Local energies of the spin-(1, ½, ½) Heisenberg period-three chain with single-ion anisotropy

Each cell n ∈ ℤ has spins aₙ, bₙ and cₙ of lengths 1, ½ and ½ (ħ = 1), and

H = Σₙ [aₙ·bₙ − 0.5 bₙ·cₙ + 0.5 [cₙ·aₙ₊₁ + (aᶻₙ)²]].

Bound the ground-state energy per cell, e, by Barta's inequality with Jastrow functions.

Bounds are rounded outwards (lower ones down, upper ones and ⟨H⟩ up). Gaps come from the printed bounds.

Turning every aₙ by π about z leaves no positive off-diagonal element. The ground state is then nonnegative, so for any ψ > 0, e is an average of the local energy Hψ/ψ per cell over configurations, and at least its minimum. For spins of length s and z component m, put ψ = φ Π √binomial(2s, s + m). A step from m to m ± 1 then contributes s ∓ m in place of a square root. A pattern lists the sites in the order a₁, b₁, c₁, a₂, … and repeats. In patterns, +, 0 and − are m = 1, 0 and −1.

For φ = 1 the local energy is 1.125 on +↑↑, 0.125 on +↑↓, −0.875 on +↓↑ and −1.875 on +↓↓, and a search of all patterns finds nothing lower than −1.875.

For φ = Πₙ u^((aᶻₙ)²), lowering aᶻₙ and raising bᶻₙ multiplies φ by u^(−2aᶻₙ + 1); lowering bᶻₙ and raising cᶻₙ, by 1; lowering cᶻₙ and raising aᶻₙ₊₁, by u^(2aᶻₙ₊₁ + 1) (with the values before the move).

pattern | local energy | at u = 8/5
+↑↑ | 1.125 | 1.1250
+↑↓ | 0.625 − 0.5u⁻¹ | 0.3125
+↓↑ | 0.125 − u⁻¹ | −0.5000
+↓↓ | −0.375 − 1.5u⁻¹ | −1.3125
0↑↑ | −0.125 − 0.75u | −1.3250

Each piece of the local energy depends on at most two consecutive spins, so a configuration is a path through overlapping words, and the lowest is a cycle. The table shows a few, including the lowest from a search of them all, the pattern 0↑↑, so e ≥ −1.325.

A matrix-product state of bond dimension 32 gives e ≤ −1.21632. Each row below optimizes one factor for every product of z components of its type and of even degree. Distances count places in the order above. The factors printed above were simplified, so a row of the same type can do better. A gap is the distance to −1.21632 as a fraction of that bound's depth below the infinite-temperature energy of 1/3.

products | factors | e ≥ | gap | some lowest patterns | ⟨H⟩ in ψ | time
one site | 1 | −1.31801 | 6.6% | 0↑↑, −↑↑ | −0.442 | 0.01 s
pairs, distance ≤ 1 | 4 | −1.31801 | 6.6% | +↓↓, 0↑↓, −↑↑ | −0.772 | 0.01 s
pairs, distance ≤ 2 | 7 | −1.249 | 2.1% | +↓↓, −↑↑, +↑↓−↓↑ | −0.982 | 0.02 s
pairs, distance ≤ 3 | 10 | −1.248 | 2.0% | +↓↓, 0↑↓, −↑↑ | −0.991 | 0.04 s
pairs, distance ≤ 4 | 13 | −1.248 | 2.0% | +↓↓, 0↑↓, 0↓↑ | −0.985 | 0.2 s
pairs, distance ≤ 5 | 16 | −1.243 | 1.7% | +↓↓, 0↑↓, 0↓↑ | not computed | 1 s
degree ≤ 4, distance ≤ 2 | 10 | −1.231 | 0.95% | +↓↓, −↑↑, +↑↓−↓↑ | −0.976 | 0.09 s
degree ≤ 4, distance ≤ 3 | 23 | −1.2235 | 0.46% | +↓↓, 0↑↓, 0↓↑ | −1.130 | 0.6 s

So local energies and that state give −1.2235 ≤ e ≤ −1.21632. The lower bound comes from the optimized factors of the row “degree ≤ 4, distance ≤ 3”, by a separate certificate that is not printed. For comparison, locally translation-invariant density matrices on eight spins give e ≥ −1.21708 (2 s), a gap of 0.00076, which is 9.4 times narrower than the 0.00718 of local energies. Altogether, with those density matrices, −1.21708 ≤ e ≤ −1.21632.